Sturmian bounds for He₂H₃⁶⁺ as a piece of the triangular lattice

Nuclei 1–5, of charges 1, 1, 2, 1, 2, are fixed in the xy plane at (0,2), (1,1), (2,0), (2,2) and (3,3), with x in units of 0.75 and y in units of 0.75√3. An electron in ℝ³, at distances r₁, …, r₅ from them, has H = −½Δ − 1/r₁ − 1/r₂ − 2/r₃ − 1/r₄ − 2/r₅ in atomic units. We enclose its ground energy E.

Bounds are rounded outwards (lower ones down, upper ones up), and the ratios Mv/v up for E's lower bound and down for its upper one. Gaps and percentages of −E come from the printed bounds.

The point group is Cs, and no two sites are equivalent. The table gives the distances Rᵢⱼ, the potential of the other charges Zⱼ, and ⟨H⟩ (rounded up) in each nucleus's own 1s orbital. Distances, overlaps and matrices are shown rounded, but used unrounded.
site | to 1 | to 2 | to 3 | to 4 | to 5 | Σ Zⱼ/Rᵢⱼ | 1s energy
1 | 0 | 1.5 | 3 | 1.5 | 2.60 | 2.77 | −3.08
2 | 1.5 | 0 | 1.5 | 1.5 | 3 | 3.33 | −3.49
3 | 3 | 1.5 | 0 | 2.60 | 3.97 | 1.89 | −3.88
4 | 1.5 | 1.5 | 2.60 | 0 | 1.5 | 3.44 | −3.58
5 | 2.60 | 3 | 3.97 | 1.5 | 0 | 1.89 | −3.88
Site 3 gives E ≤ −3.88, and merging all 7 units of charge gives E ≥ −24.5.

In the inner product of −½Δ + k²/2, k/rᵢ = Σₙ Pᵢₙ/n, where Pᵢₙ projects on the n² Sturmians of shell n about site i (hydrogen orbitals, all with exponent k). So H ≥ −k²/2 exactly when K = Σ ZᵢPᵢₙ/n is at most k (Birman–Schwinger). Past shell N, replacing 1/n by 1/(N+1) raises K and gives a lower bound on E, while replacing it by 0 gives an upper bound. As Σₙ Pᵢₙ = 1, either leaves a finite matrix.

For N = 1, K ≤ 3.5 + ½Σ ZᵢPᵢ₁, and that sum's nonzero eigenvalues are those of Mᵢⱼ = S(Rᵢⱼ)Zⱼ, with the overlap S(R) = (1+kR)e^(−kR). For a positive v, the top one lies between the least and greatest (Mv)ᵢ/vᵢ (Collatz–Wielandt). At k = 4.6, S(1.5) = 0.0080 and the rest are under 0.0005. With v = 1 the greatest ratio is 2.009. So K ≤ 3.5 + 2.009/2 ≤ 4.6, and E ≥ −10.58.
For the upper bound, K ≥ Σ ZᵢPᵢ₁. At k = 2.05, S(1.5) = 0.188, S(2.60) = 0.031, S(3) = 0.015 and S(3.97) = 0.0027. Here are M and a v:
M | 1 | 2 | 3 | 4 | 5 | v | Mv/v
1 | 1 | 0.188 | 0.031 | 0.188 | 0.062 | 1 | 2.121
2 | 0.188 | 1 | 0.376 | 0.188 | 0.031 | 2 | 2.096
3 | 0.015 | 0.188 | 2 | 0.031 | 0.005 | 4 | 2.118
4 | 0.188 | 0.188 | 0.062 | 1 | 0.376 | 2 | 2.158
5 | 0.031 | 0.015 | 0.005 | 0.188 | 2 | 4 | 2.114
So K reaches 2.096 ≥ 2.05, and E ≤ −2.10125.

More shells, with k tuned, give these bounds in interval arithmetic. Only functions invariant under Cs are needed, as the ground state is positive.
N | functions | tail 7/(N+1) | lower | upper | gap/(−E) | time
1 | 5 | 7/2 | −10.2 | −2.2 | 195% | 20 ms
2 | 20 | 7/3 | −6.74 | −2.65 | 99% | 30 ms
3 | 50 | 7/4 | −5.38 | −3.22 | 53% | 30 ms
4 | 100 | 7/5 | −4.75 | −3.64 | 27% | 40 ms
6 | 280 | 1 | −4.30 | −3.97 | 8.0% | 0.1 s
8 | 600 | 7/9 | −4.21 | −4.06 | 3.6% | 0.5 s
12 | 1820 | 7/13 | −4.158 | −4.111 | 1.1% | 4.8 s
From N = 8 to 12 the gap falls like N^−2.9. The upper bound passes site 3's −3.88 by N = 6. An uncertified Ritz calculation in 269 Gaussians gives −4.139.

A cut only misprices the weight beyond it. Here, uncertified, are the N = 12 trial state's weights ⟨Pᵢₙ⟩ in percent, the Gaussians' ⟨1/rᵢ⟩ = −∂E/∂Zᵢ, and the same derivative of the N = 2 lower bound.
site | n=1 | 2 | 3 | 4 | 5 | n>5 | ⟨1/rᵢ⟩ | at N=2
1 | 4.4 | 13.4 | 24.0 | 21.5 | 13.4 | 23.3 | 0.540 | 1.21
2 | 16.8 | 22.0 | 20.4 | 15.0 | 9.1 | 16.7 | 0.762 | 1.22
3 | 22.3 | 10.3 | 10.8 | 12.8 | 12.6 | 31.2 | 0.803 | 2.42
4 | 22.1 | 23.5 | 21.6 | 12.9 | 8.3 | 11.6 | 0.854 | 1.22
5 | 24.8 | 11.3 | 11.5 | 12.8 | 11.2 | 28.4 | 0.858 | 2.42
So ⟨−½Δ⟩ ≈ −4.139 + 0.540 + 0.762 + 2×0.803 + 0.854 + 2×0.858 ≈ 1.3. Cutting only some sites from 8 shells to 2 drops the lower bound from −4.201 to −5.115 for {3} (22% of −E), −5.115 for {5} (22%), −4.511 for {1} (7.5%), −4.507 for {2} (7.4%) and −4.461 for {4} (6.3%).

Taking one nucleus away, with the others fixed, releases its repulsion less the rise in E:
removed | N | new E | repulsion lost | net energy released
1 | 10 | [−3.714, −3.616] | [2.769, 2.770] | [2.22, 2.38]
2 | 10 | [−3.70, −3.59] | [3.333, 3.334] | [2.76, 2.93]
3 | 10 | [−3.514, −3.463] | [3.777, 3.778] | [3.082, 3.181]
4 | 10 | [−3.64, −3.52] | [3.436, 3.437] | [2.79, 2.97]
5 | 10 | [−3.514, −3.463] | [3.777, 3.778] | [3.082, 3.181]
These bounds don't decide whether losing 3 or 5 releases most.